A particle in a convex pentagon

The vertices are A(0, 0), B(6, 2), C(9, 6), D(8, 7) and E(1, 5). Bound the lowest eigenvalue λ of the continuum −∇² with hard walls.

Bounds are rounded outwards (lower ones down, upper ones up), and mean energies are rounded up. Gaps and errors come from the printed bounds.

Each side has a linear function d that vanishes on it, and a point's distance from it is d/|∇d|.

side | function | length | value at (4, 4) | length/distance
AB | d₁ = 3y − x | 2√10 | 8 | 5/2
BC | d₂ = 3y + 18 − 4x | 5 | 14 | 25/14
CD | d₃ = 15 − x − y | √2 | 7 | 2/7
DE | d₄ = 2x + 33 − 7y | √53 | 13 | 53/13
EA | d₅ = 5x − y | √26 | 16 | 13/8

The area is S = 33, the perimeter P = 25.118, and the last column adds up to Q = 10.273. As 33d₁ + 14d₄ + d₅ = 462, the inradius is R ≤ 462/(33√10 + 14√53 + √26) ≤ 2.186. With j = 2.4048255… the first zero of J₀, the classical inequalities for convex regions give:

name | inequality | bound
Hersch | λ ≥ (π/2R)² | 0.5163
Makai | λ ≥ (πP/4S)² | 0.3573
Faber–Krahn | λ ≥ πj²/S | 0.5505
Pólya–Szegő | λ ≤ j²Q/2S | 0.9002
Pólya | λ ≤ (πP/2S)² | 1.430

Next, |∇ψ|² = (∂yψ)² + (∂xψ)². The longest chords in these directions are (14/3)×(0, 1) (between E and (1, 1/3)) and (29/4)×(1, 0) (between E and (33/4, 5)). On a chord t×v, the squared derivative along v costs at least π²/t², so λ ≥ π²(9/196 + 16/841) ≥ 0.6409.

Barta's bound is the infimum of −∇²φ/φ for a positive φ. With φ = d₁^0.9 d₂^0.1 d₃^0.5 d₄^0.8 d₅^0.5 that ratio is

0.9/d₁² + 2.25/d₂² + 0.5/d₃² + 8.48/d₄² + 6.5/d₅² − 2.34/(d₁d₂) + 1.8/(d₁d₃) + 33.12/(d₁d₄) + 7.2/(d₁d₅) − 0.1/(d₂d₃) + 4.64/(d₂d₄) + 2.3/(d₂d₅) − 4/(d₃d₄) + 2/(d₃d₅) − 13.6/(d₄d₅).

Exact Bernstein coefficients on 15 triangles show it to be at least 0.437. At (4.1, 3.9), where d = (7.6, 13.3, 7, 13.9, 16.6), it is 0.4389. This bound is below Faber–Krahn's.

Crouzeix–Raviart elements prove λ₂ ≥ 1.30, so Temple's bound is mean − variance/(1.30 − mean). The trial states are d₁d₂d₃d₄d₅ times a polynomial. The mean energy and variance below belong to the polynomial that is best for Temple, and Rayleigh's upper bound has its own.

degree | terms | mean | variance | Temple | Rayleigh | gap/Rayleigh | time
0 | 1 | 0.8092 | 0.22958 | 0.3414 | 0.8092 | 58% | 7 ms
1 | 3 | 0.7766 | 0.1328 | 0.5228 | 0.7743 | 32% | 8 ms
2 | 6 | 0.7781 | 0.08925 | 0.6070 | 0.7505 | 19% | 10 ms
4 | 15 | 0.8350 | 0.07855 | 0.6660 | 0.7456 | 11% | 20 ms
6 | 28 | 0.89622 | 0.08154 | 0.6942 | 0.7445 | 6.8% | 30 ms
8 | 45 | 0.90745 | 0.07901 | 0.7061 | 0.74404 | 5.1% | 50 ms

Lehmann–Goerisch with 676 quintic finite-element functions gives 0.7437105 ≤ λ ≤ 0.7437110. Measured from the latter, Temple's error at degree 8 is about 110 times Rayleigh's. At B, with 145.3°, ψ grows as r^1.24, but these polynomials as r².